Barta bounds for the even (0,2) level of charges 5 and 3 in a plane at R = 0.6

An electron in ℝ² has H = −½Δ − 5/r_A − 3/r_B in atomic units, with A and B fixed 0.6 apart. With ξ = (r_A+r_B)/0.6 and η = (r_B−r_A)/0.6, the even (0,2) state is f(ξ)g(η), where f has no node and g has 2 nodes. We enclose its energy E without any integral.

Bounds are rounded outwards (lower ones down, upper ones up). Gaps come from the printed bounds.

For E = −(50/9)p², 2r_Ar_B(H−E) acts on fg as the sum of
X = −(ξ²−1)∂² − ξ∂ + p²(ξ²−1) − 4.8ξ and Y = −(1−η²)∂² + η∂ + p²(1−η²) − 1.2η.
X's lowest eigenvalue α and Y's third β grow with p and cancel at this level, so α + β ≥ 0 at some p proves E ≥ −(50/9)p². Barta's inequality, applied between the nodes, keeps them within the ranges of Xf/f and Yg/g for trial functions with the right numbers of nodes. These ratios have poles unless Xf and Yg vanish at the nodes.

From below, take p = 1.1463, t = (ξ−1)/(ξ+1) in [0,1), and f = (ξ+1)^(1.5937) e^(−1.1463ξ)h(t). Then Xf/f has the term (2.2926×2.0937 − 4.8)ξ ≥ 0.00001662, and the rest is −4.4506 − 1.7430t − [t(1−t)²h″ + (0.5 − 3.3978t − 1.6874t²)h′]/h. Put h = exp(∫v dt) with v = 0.4613. That makes the rest
−4.6812 − 0.3884t + 1.2040t² − 0.2128t³,
whose turning and end values are −4.6812 at t = 0, −4.7135 at 0.17 and −4.0784 at 1. Adding the ξ term's 0.00001662, α ≥ −4.714.
Put g = (η+0.6638)(η−0.7952)exp(∫v dη) with v = ℓ + (η+0.6638)(η−0.7952)(−0.0147 − 0.0051η), where ℓ ≈ 0.2304 + 0.2084η has the least degree that makes Yg vanish at −0.6638 and 0.7952. Then Yg/g = 1.3140 − 1.2η − 1.3140η² − (1−η²)(0.2697 + 0.0734η + 0.0234η² − 0.0084η³ − 0.0020η⁴ + 0.0001η⁵ + (3×10⁻⁵)η⁶) + η(0.2381 + 0.2130η − 0.0140η² − 0.0051η³) − (−3.6704 − 1.0337η − 0.8577η² + 0.0575η³ + 0.0204η⁴), the last bracket coming from differentiating the factor (η+0.6638)(η−0.7952). That is
4.7147 − 0.0016η + 0.0029η² + 0.0103η³ − 0.0001η⁴ − 0.0085η⁵ − 0.0020η⁶ + 0.0001η⁷ + (3×10⁻⁵)η⁸,
whose turning and end values are 4.7152 at η = −1, 4.7148 at −0.82, 4.7152 at −0.39, 4.7146 at 0.15, 4.7172 at 0.82 and 4.7158 at 1. So β ≥ 4.714, α + β ≥ 0, and E ≥ −(50/9)(1.1463)² ≥ −7.301. Here and below, coefficients are shown rounded, but each step and value uses the exact ones.

From above, take p = 1.1, and f = (ξ+1)^(1.68) e^(−1.1ξ)h(t). Then Xf/f has the term (2.2×2.18 − 4.8)ξ ≤ −0.004, and the rest is −4.536 − 1.9824t − [t(1−t)²h″ + (0.5 − 3.04t − 1.86t²)h′]/h. Put h = exp(∫v dt) with v = 0.41. That makes the rest
−4.741 − 0.9041t + 1.0988t² − 0.1681t³,
whose turning and end values are −4.7410 at t = 0, −4.9407 at 0.46 and −4.7144 at 1. Adding the ξ term's −0.004, α ≤ −4.718.
Put g = (η+0.66)(η−0.79)exp(∫v dη) with v = ℓ + (η+0.66)(η−0.79)(−0.01), where ℓ ≈ 0.2216 + 0.1767η has the least degree that makes Yg vanish at −0.66 and 0.79. Then Yg/g = 1.21 − 1.2η − 1.21η² − (1−η²)(0.2294 + 0.0607η + 0.0271η² − 0.0036η³ + 0.0001η⁴) + η(0.2268 + 0.1780η − 0.01η²) − (−3.7227 − 0.9722η − 0.7093η² + 0.04η³)
= 4.7033 − 0.0617η − 0.1204η² + 0.0143η³ + 0.0270η⁴ − 0.0036η⁵ + 0.0001η⁶,
whose turning and end values are 4.6610 at η = −1, 4.7111 at −0.25 and 4.5591 at 1. So β ≤ 4.712, α + β ≤ −0.006, and E ≤ −(50/9)(1.1)² ≤ −6.72.

At p = 1.1463, α's floor −4.714 becomes −6.20 without the coefficient 0.4613. At p = 1.1463, β's floor 4.714 becomes 4.38 with the node −0.6638 at −0.7138, 4.17 with the node −0.6638 at −0.6138, 3.44 with the node 0.7952 at 0.7452, 3.88 with the node 0.7952 at 0.8452, 4.685 without the coefficient −0.0147 and 4.706 without the coefficient −0.0051. Without (ξ+1)^(1.5937), Xf/f would fall like −3.6537ξ and give no bound.

Tuning p, the nodes and the polynomials in the two exponents, of the listed degrees in t and η, gives these bounds on E. It starts from a fit to the finite-difference results below. The slack is how far the floors lie under α and β at the true p.
degrees | lower | upper | gap/(−E) | slack under α, β | time
0, 2 | −10.5 | −6.1 | 61% | 2, 0.02 | 60 ms
0, 3 | −10.4 | −6.2 | 58% | 2, 0.007 | 70 ms
1, 4 | −7.30 | −6.98 | 4.4% | 0.02, 0.0003 | 80 ms
1, 5 | −7.30 | −6.99 | 4.3% | 0.02, 3×10⁻⁵ | 90 ms
2, 6 | −7.246 | −7.223 | 0.32% | 0.006, 8×10⁻⁶ | 0.1 s
3, 8 | −7.2293 | −7.2274 | 0.026% | 0.0002, <10⁻⁶ | 0.1 s
4, 10 | −7.22891 | −7.22876 | 0.0021% | 4×10⁻⁵, <10⁻⁶ | 0.2 s

Finite differences, uncertified, give E ≈ −7.22880 and α = −β ≈ −4.708, with g vanishing at η ≈ −0.663 and 0.795.